Diamagnetism and the Landau bound combined

(a) A particle in the plane has H = Π² + V, where Π = p − A and ħ = 2m = 1. The field curl A is B = 3r + 1, and V = r⁴/2 + 4r². Enclose its lowest energy E₀ over all angular momenta.
(b) As in (a), with B = 9r/2 + 1.
(c) As in (a), with B = 6r + 1.

Bounds are rounded outwards (lower ones down, upper ones up). Gaps and percentages come from the rounded numbers as printed.

(a) As [Π₁, Π₂] = iB, Π² − B is a square. By the diamagnetic inequality also Π² ≥ div W − W² for any radial field W, with div W = W′ + W/r. Mixing them in shares θ and 1 − θ gives H ≥ U = V + θB + (1 − θ)(div W − W²).

θ = 1 has U = r⁴/2 + 4r² + 3r + 1, and so E₀ ≥ 1.

θ = 0 with W = r²/16 + 17r/8 has
  U = r⁴/2 + 4r² + (−r⁴/256 − 17r³/64 − 289r²/64 + 3r/16 + 17/4) = 127r⁴/256 − 17r³/64 − 33r²/64 + 3r/16 + 17/4
  U − 49/12 = r(r − 1)²(127r/256 + 93/128) + (113/256)(r − 69/113)² + 181/86784 ≥ 0
so E₀ ≥ 49/12 > 4.083.

θ = 1/4 with W = 5r/2 + 3/100 has
  U = r⁴/2 + 4r² + (1/4)(3r + 1) + (3/4)(−25r²/4 − 3r/20 + 49991/10000 + 3/(100r)) = r⁴/2 − 11r²/16 + 51r/80 + 159973/40000 + 9/(400r)
  r(U − 21/5) = r⁵/2 − 11r³/16 + 51r²/80 − 8027r/40000 + 9/400 = (r − 3/10)²[(r − 1/2)²(r/2 + 4/5) + 403r/3600 + 1/20] + 19r³/1800 + 17r²/750 ≥ 0
so E₀ ≥ 21/5 = 4.2.

Upper bound. Take A azimuthal, of size r² + r/2. Radial states see the potential 3r⁴/2 + r³ + 17r²/4. The state ψ = e^(−a²r²/2) has ⟨rⁿ⁺²⟩/⟨rⁿ⟩ = (n + 2)/(2a²) and ⟨r⟩ = √π/(2a), and kinetic energy a². So ⟨H⟩ = a² + 3/a⁴ + 3√π/(4a³) + 17/(4a²), which has a minimum near a = 1.66, and a = 5/3 gives E₀ ≤ 25/9 + 243/625 + 81√π/500 + 153/100 < 4.984.

So 4.200 ≤ E₀ ≤ 4.984, a gap of 23% of ⟨Π²⟩ (3.39). Numerically (uncertified) E₀ ≈ 4.9738. On the same scale the lower bounds 1.000, 4.083 and 4.200 miss it by 117%, 26% and 23%, and the upper by 0.30%.

(b) θ = 1 has U = r⁴/2 + 4r² + 9r/2 + 1, and so E₀ ≥ 1.

θ = 0 with W = 13r/6 has
  U = r⁴/2 + 4r² + (13/3 − 169r²/36) = r⁴/2 − 25r²/36 + 13/3
  U − 391/96 = r⁴/2 − 25r²/36 + 25/96 = (25/54)(r² − 3/4)² + r⁴/27 ≥ 0
so E₀ ≥ 391/96 > 4.07.

θ = 1/3 with W = 11r/4 + 1/10 has
  U = r⁴/2 + 4r² + (1/3)(9r/2 + 1) + (2/3)(−121r²/16 − 11r/20 + 549/100 + 1/(10r)) = r⁴/2 − 25r²/24 + 17r/15 + 599/150 + 1/(15r)
  r(U − 22/5) = r⁵/2 − 25r³/24 + 17r²/15 − 61r/150 + 1/15 = (r − 1/2)²[(5/12)(r − 4/5)² + r³/2 + r²/12] + 3r²/40 + 2r/75 ≥ 0
so E₀ ≥ 22/5 = 4.4.

Upper bound. Take A azimuthal, of size 3r²/2 + r/2. Radial states see the potential 11r⁴/4 + 3r³/2 + 17r²/4. The state ψ = e^(−a²r²/2) has ⟨rⁿ⁺²⟩/⟨rⁿ⟩ = (n + 2)/(2a²) and ⟨r⟩ = √π/(2a), and kinetic energy a². So ⟨H⟩ = a² + 11/(2a⁴) + 9√π/(8a³) + 17/(4a²), which has a minimum near a = 1.76, and a = 7/4 gives E₀ ≤ 49/16 + 1408/2401 + 72√π/343 + 68/49 < 5.41.

So 4.40 ≤ E₀ ≤ 5.41, a gap of 25% of ⟨Π²⟩ (3.98). Numerically (uncertified) E₀ ≈ 5.391. On the same scale the lower bounds 1.00, 4.07 and 4.40 miss it by 110%, 33% and 25%, and the upper by 0.48%.

(c) θ = 1 has U = r⁴/2 + 4r² + 6r + 1, and so E₀ ≥ 1.

θ = 0 with W = 11r/5 has
  U = r⁴/2 + 4r² + (22/5 − 121r²/25) = r⁴/2 − 21r²/25 + 22/5
  U − 4 = r⁴/2 − 21r²/25 + 2/5 = (1/2)(r² − 21/25)² + 59/1250 ≥ 0
so E₀ ≥ 4.

θ = 1/2 with W = 7r/2 + 1/8 has
  U = r⁴/2 + 4r² + (1/2)(6r + 1) + (1/2)(−49r²/4 − 7r/8 + 447/64 + 1/(8r)) = r⁴/2 − 17r²/8 + 41r/16 + 511/128 + 1/(16r)
  r(U − 47/10) = r⁵/2 − 17r³/8 + 41r²/16 − 453r/640 + 1/16 = (r − 1/5)²[(1/2)r(r − 1)² + (6/5)(r − 9/8)² + 83r/640 + 7/160] + 17r³/3200 + 1311r²/8000 ≥ 0
so E₀ ≥ 47/10 = 4.7.

Upper bound. Take A azimuthal, of size 2r² + r/2. Radial states see the potential 9r⁴/2 + 2r³ + 17r²/4. The state ψ = e^(−a²r²/2) has ⟨rⁿ⁺²⟩/⟨rⁿ⟩ = (n + 2)/(2a²) and ⟨r⟩ = √π/(2a), and kinetic energy a². So ⟨H⟩ = a² + 9/a⁴ + 3√π/(2a³) + 17/(4a²), which has a minimum near a = 1.85, and a = 9/5 gives E₀ ≤ 81/25 + 625/729 + 125√π/486 + 425/324 < 5.865.

So 4.700 ≤ E₀ ≤ 5.865, a gap of 26% of ⟨Π²⟩ (4.56). Numerically (uncertified) E₀ ≈ 5.8268. On the same scale the lower bounds 1.000, 4.000 and 4.700 miss it by 106%, 40% and 25%, and the upper by 0.84%.